4 fermions (2 up, 2 down) with Coulomb and harmonic forces in 3D

In the 3D continuum (ħ = 1), 4 fermions (2 up, 2 down) have H = Σ pᵢ²/2 + Σ (−1/rᵢⱼ + 2rᵢⱼ²), with 6 pairs. Bound the lowest energy E at zero total momentum.

Final and intermediate bounds are rounded outwards (lower ones down, upper ones up), with their coefficients rounded in the safe direction. Gaps come from the printed numbers.

1. Hall and Post's identity. At zero total momentum Σ pᵢ² = Σ (pᵢ − pⱼ)²/4, so H is 1/2 of a sum over pairs of h = −∇² − 2/r + 4r². Total spin at least 0 makes at least 3·4·2/8 = 3 of the 6 pairs triplets on average, and those are odd in r. Odd levels lie higher, so that least number is the worst case.

2. A Coulomb envelope. Positive powers of r are convex in 1/r, so they lie above their tangents, and −∇² − g/r ≥ −g²/(2ℓ + 2)² at angular momentum ℓ.
Touching at r = 0.57, h ≥ −∇² + 3.8988 − 3.481544/r ≥ 3.8988 − 3.481544²/4 ≥ 0.868 for even pairs.
Touching at r = 0.94, h ≥ −∇² + 10.6032 − 8.644672/r ≥ 10.6032 − 8.644672²/16 ≥ 5.932 for odd pairs.
So E ≥ (3/2)·0.868 + (3/2)·5.932 = 10.2.

3. Local energies. If φu > 0 and Q = r(h − ε)(φu)/φ ≥ 0, then h ≥ ε at that angular momentum, by Barta's inequality. The polynomial u is the series solution of Q = 0, cut off and rounded down.
Even pairs are lowest at ℓ = 0.
ε = 2.1, φ = exp(−1.7r − 0.5r²): Q = −ru″ − (2 − 3.4r − 2r²)u′ + (1.4 − 1.99r − 3.4r² + 3r³)u.
Then u = 1 + 0.7r gives Q ≥ 1.37r − 3.393r² + 0.62r³ + 2.1r⁴ ≥ r(r − 0.6421)²(3.3168 + 2.1r), term by term.
ε = 2.30, φ = exp(−1.6r − 0.8r²): Q = −ru″ − (2 − 3.2r − 3.2r²)u′ + (1.2 − 0.06r − 5.12r² + 1.44r³)u.
Then u = 1 + 0.6r + 0.43r² gives Q ≥ 0.032r² + 1.09r³ − 1.34r⁴ + 0.619r⁵ ≥ 0, as 1.34² ≤ 4·1.09·0.619.
ε = 2.41, φ = exp(−1.7r − 0.8r²): Q = −ru″ − (2 − 3.4r − 3.2r²)u′ + (1.4 − 0.5r − 5.44r² + 1.44r³)u.
Then u = 1 + 0.7r + 0.476r² + 0.0294r³ gives Q ≥ 0.004r + 0.0004r² + 0.7814r³ − 1.314r⁴ + 0.5255r⁵ + 0.04233r⁶ ≥ r³(r − 1.11)²(0.6194 + 0.04233r), term by term.
Odd pairs are lowest at ℓ = 1.
ε = 7.60, φ = r·exp(−0.99r − 0.8r²): Q = −ru″ − (4 − 1.98r − 3.2r²)u′ + (1.96 − 0.5801r − 3.168r² + 1.44r³)u.
Then u = 1 + 0.49r gives Q ≥ 1.35r − 1.89r² − 0.113r³ + 0.705r⁴ ≥ r(r − 1.01)²(1.311 + 0.705r), term by term.
ε = 7.73, φ = r·exp(−1.4r − 0.8r²): Q = −ru″ − (4 − 2.8r − 3.2r²)u′ + (3.6 − 1.69r − 4.48r² + 1.44r³)u.
Then u = 1 + 0.9r + 0.407r² gives Q ≥ 0.6234r² − 0.6751r³ − 0.5274r⁴ + 0.5860r⁵ ≥ r²(r − 0.99)²(0.632 + 0.5860r), term by term.
ε = 7.76, φ = r·exp(−1.7r − 0.8r²): Q = −ru″ − (4 − 3.4r − 3.2r²)u′ + (4.8 − 2.65r − 5.44r² + 1.44r³)u.
Then u = 1 + 1.2r + 0.719r² + 0.1978r³ gives Q ≥ 0.57525r³ − 0.80865r⁴ − 0.040672r⁵ + 0.28483r⁶ ≥ r³(r − 1.022)²(0.54152 + 0.28483r), term by term.
The first polynomials give E ≥ (3/2)·2.1 + (3/2)·7.60 = 14.55, and the last E ≥ (3/2)·2.41 + (3/2)·7.76 ≥ 15.25.

4. A trial state. Fill the unit oscillator's orbitals, labelled by Cartesian quanta: (0,0,0) (1,0,0) for both spins. The pair distribution follows from the form factors ⟨a|e^(ik·r)|b⟩, quoted without e^(−x/2), where x = k²/2. Each mode contributes the Laguerre polynomial Lₙ(y) on the diagonal, and the squared modulus (m!/n!)y^(n−m)[Lₘ^(n−m)(y)]² between m < n quanta, with y half the square of that component of k. The squared form factors between different orbitals average to x/3 for (0,0,0)(1,0,0).
Averaged over directions, the square of the diagonal form factors' sum is 16 − 16x/3 + 0.8x².
Exchange removes the sum of all squared moduli, 2 + x²/5 (each spin).
Halving the rest, Σ⟨e^(ik·rᵢⱼ)⟩ = (6 − 8x/3 + x²/5)e^(−x). By Fourier transformation, xʲe^(−x) adds to ⟨rˢ⟩ the Gaussian's value times (−s/2)(1 − s/2)…(j − 1 − s/2).
In Σ⟨1/rᵢⱼ⟩ the powers of x count as 1, 1/2, 3/4 times √(2/π), which gives (6 − 4/3 + 0.15)·√(2/π) ≥ 3.8431.
In Σ⟨rᵢⱼ²⟩ the powers of x count as 1, −1, 0 times 3, which gives (6 + 8/3)·3 = 26.
No particle can lose a quantum, so the centre of mass is in its ground state, and the relative motion has the oscillator energy 2 + 9/2 = 13/2, half of it kinetic.

5. The upper bound. Stretching that state by t gives ⟨H⟩ ≤ 13/(4t²) − 3.8431/t + 52t². At t = 0.46, E ≤ 18.01.

Result: 15.25 ≤ E ≤ 18.01. Relative to the trial state's kinetic energy, (13/4)/0.46² ≈ 15.4, the gaps are 50.7% (Coulomb envelope), 22.5% (first polynomial) and 17.9% (last polynomial). The pair's numerical solution, which guided each ε, would give 15.37 (uncertified).

Second case. 4 fermions (2 up, 2 down) have H = Σ pᵢ²/2 + Σ (−1/rᵢⱼ + 8rᵢⱼ²), with 6 pairs.

1. Hall and Post's identity. At zero total momentum Σ pᵢ² = Σ (pᵢ − pⱼ)²/4, so H is 1/2 of a sum over pairs of h = −∇² − 2/r + 16r². Total spin at least 0 makes at least 3·4·2/8 = 3 of the 6 pairs triplets on average, and those are odd in r.

2. A Coulomb envelope.
Touching at r = 0.43, h ≥ −∇² + 8.8752 − 4.544224/r ≥ 8.8752 − 4.544224²/4 ≥ 3.712 for even pairs.
Touching at r = 0.68, h ≥ −∇² + 22.1952 − 12.061824/r ≥ 22.1952 − 12.061824²/16 ≥ 13.102 for odd pairs.
So E ≥ (3/2)·3.712 + (3/2)·13.102 ≥ 25.22.

3. Local energies.
Even pairs are lowest at ℓ = 0.
ε = 6.7, φ = exp(−1.1r − 1.6r²): Q = −ru″ − (2 − 2.2r − 6.4r²)u′ + (0.2 + 1.69r − 7.04r² + 5.76r³)u.
Then u = 1 + 0.1r gives Q ≥ 1.93r − 6.24r² + 5.05r³ + 0.576r⁴ ≥ 0, as 6.24² ≤ 4·1.93·5.05.
ε = 7.07, φ = exp(−2.1r − 1.6r²): Q = −ru″ − (2 − 4.2r − 6.4r²)u′ + (2.2 − 1.88r − 13.44r² + 5.76r³)u.
Then u = 1 + 1.1r + 0.86r² gives Q ≥ 0.648r² + 0.367r³ − 5.23r⁴ + 4.95r⁵ ≥ r²(r − 0.67)²(1.40 + 4.95r), term by term.
ε = 7.10, φ = exp(−2.4r − 1.6r²): Q = −ru″ − (2 − 4.8r − 6.4r²)u′ + (2.8 − 3.26r − 15.36r² + 5.76r³)u.
Then u = 1 + 1.4r + 1.23r² + 0.357r³ gives Q ≥ 0.004r² + 2.130r³ − 5.139r⁴ + 1.601r⁵ + 2.056r⁶ ≥ r³(r − 0.690)²(4.438 + 2.056r), term by term.
Odd pairs are lowest at ℓ = 1.
ε = 16.5, φ = r·exp(−1.3r − 1.6r²): Q = −ru″ − (4 − 2.6r − 6.4r²)u′ + (3.2 − 2.19r − 8.32r² + 5.76r³)u.
Then u = 1 + 0.8r gives Q ≥ 2.45r − 4.96r² − 0.896r³ + 4.60r⁴ ≥ r(r − 0.67)²(5.26 + 4.60r), term by term.
ε = 16.77, φ = r·exp(−1.9r − 1.6r²): Q = −ru″ − (4 − 3.8r − 6.4r²)u′ + (5.6 − 4.38r − 12.16r² + 5.76r³)u.
Then u = 1 + 1.4r + 0.878r² gives Q ≥ 2.257r² − 3.872r³ − 2.613r⁴ + 5.057r⁵ ≥ r²(r − 0.7060)²(4.5274 + 5.057r), term by term.
ε = 16.83, φ = r·exp(−2.4r − 1.6r²): Q = −ru″ − (4 − 4.8r − 6.4r²)u′ + (7.6 − 6.59r − 15.36r² + 5.76r³)u.
Then u = 1 + 1.9r + 1.697r² + 0.7481r³ gives Q ≥ 0.0016r² + 3.5725r³ − 5.6884r⁴ − 1.7161r⁵ + 4.3090r⁶ ≥ r³(r − 0.81)²(5.26 + 4.3090r), term by term.
The first polynomials give E ≥ (3/2)·6.7 + (3/2)·16.5 = 34.8, and the last E ≥ (3/2)·7.10 + (3/2)·16.83 ≥ 35.89.

4. A trial state. As in the last case.

5. The upper bound. Stretching that state by t gives ⟨H⟩ ≤ 13/(4t²) − 3.8431/t + 208t². At t = 0.335, E ≤ 40.84.

Result: 35.89 ≤ E ≤ 40.84. Relative to the trial state's kinetic energy, (13/4)/0.335² ≈ 29.0, the gaps are 53.9% (Coulomb envelope), 20.8% (first polynomial) and 17.1% (last polynomial). The pair's numerical solution would give 36.09 (uncertified).